Four bosons in a row of four wells, in one dimension

Four bosons (ħ = m = 1) move in the continuum on the whole line, in the potential v(x) = −7/cosh²(x + 3.75) − 6.5/cosh²(x + 1.25) − 7/cosh²(x − 1.25) − 7/cosh²(x − 3.75). They have the Rydberg-dressed repulsion w(r) = 2/[1 + (r/2)⁶]. E is the lowest level, and E′ the second level.

Bounds, including those on v and orbital energies, are rounded outwards (lower ones down, upper ones up). Gaps come from the printed numbers.

Cutting the line at ±8 with Neumann conditions can only lower E, and v ≥ −0.006 outside. With one, two, three or four particles out there, their repulsion dropped and the rest bounded as below, the energy is at least −16.614 − 0.006 = −16.620, −11.535 − 2 × 0.006 = −11.547, −5.910 − 3 × 0.006 = −5.928 or −4 × 0.006 = −0.024. So a lower bound for |x| < 8 holds on the whole line, up to −16.620.

Inside the cuts, orbitals 1 to 4 have energies of at least −5.910, −5.660, −5.633, −5.443. Dropping w gives E ≥ −4 × 5.910 = −23.640.

A preliminary trial state gives E ≤ −20.81. Bazley's inequality w ≥ P[P(w + c)⁻¹P]⁻¹P − c holds for any projection P and shift c > 0. If P keeps the orbital products with energy under the cutoff −20.81 + 6c, all others stay at or above −20.81, and a finite matrix gives the bound. Projected singly, the pairs in the orbitals (1,1,1,1), even or odd under exchange, would trade means for harmonic means:
pair | number | ⟨w⟩ | 1/⟨1/(w + 0.3)⟩ − 0.3
(1,1) even | 6 | 1.777 | 1.426
First order is about −23.640 + 6 × 1.777 ≈ −12.978. The cutoff −19.01 keeps 119 states and gives −20.952. The best trial state's main configurations in the first eight orbitals have these uncertified weights.
orbitals | energy | in that matrix's lowest state | in the best trial state
(1,2,2,3) | −5.910 − 2 × 5.660 − 5.633 = −22.863 | 0.1722 | 0.1861
(1,2,3,4) | −5.910 − 5.660 − 5.633 − 5.443 = −22.646 | 0.1799 | 0.1728
(1,3,4,4) | −5.910 − 5.633 − 2 × 5.443 = −22.429 | 0.1049 | 0.0994
(1,3,3,4) | −5.910 − 2 × 5.633 − 5.443 = −22.619 | 0.0784 | 0.0759
(1,1,2,3) | −2 × 5.910 − 5.660 − 5.633 = −23.113 | 0.0620 | 0.0704
(1,1,2,4) | −2 × 5.910 − 5.660 − 5.443 = −22.923 | 0.0693 | 0.0695
(1,2,2,2) | −5.910 − 3 × 5.660 = −22.890 | 0.0587 | 0.0637
all others | – | 0.2746 | 0.2622

Rayleigh–Ritz with walls at ±8 gives upper bounds, and gaps are relative to w's effect, 2.81.
c | cutoff | Neumann states | lower | upper | gap | time
0.3 | −19.01 | 119 | −20.96 | −20.81 | 5.3% | 70 ms
0.7 | −16.61 | 319 | −20.864 | −20.827 | 1.3% | 0.15 s
1.5 | −11.81 | 1297 | −20.8386 | −20.8348 | 0.14% | 1.7 s
With fewer states, Neumann cuts at ±4 give −21.902 inside but only −26.780 outside, and walls there give −17.677. Neumann cuts at ±5 give −20.976 inside and −18.678 outside, and walls there give −20.727. Altogether −20.8386 ≤ E ≤ −20.8348.

The same method encloses the other states.
state | bound without w (inside the cuts) | main orbitals and weight | lower | upper | minus E
second level | −23.390 | (1,2,2,3), 20% | −20.2234 | −20.2221 | [0.6114, 0.6165]
third level | −23.363 | (1,1,2,3), 39% | −19.9995 | −19.9977 | [0.8353, 0.8409]

Other repulsions give:
w | E | E′ − E
0.2/[1 + (r/2)⁶] | [−22.89875, −22.89849] | [0.13491, 0.13537]
0.5/[1 + (r/2)⁶] | [−22.3856, −22.3843] | [0.11426, 0.11656]
1/[1 + (r/2)⁶] | [−21.7920, −21.7875] | [0.2674, 0.2739]
3/[1 + (r/2)⁶] | [−20.013, −19.967] | [0.9644, 1.0187]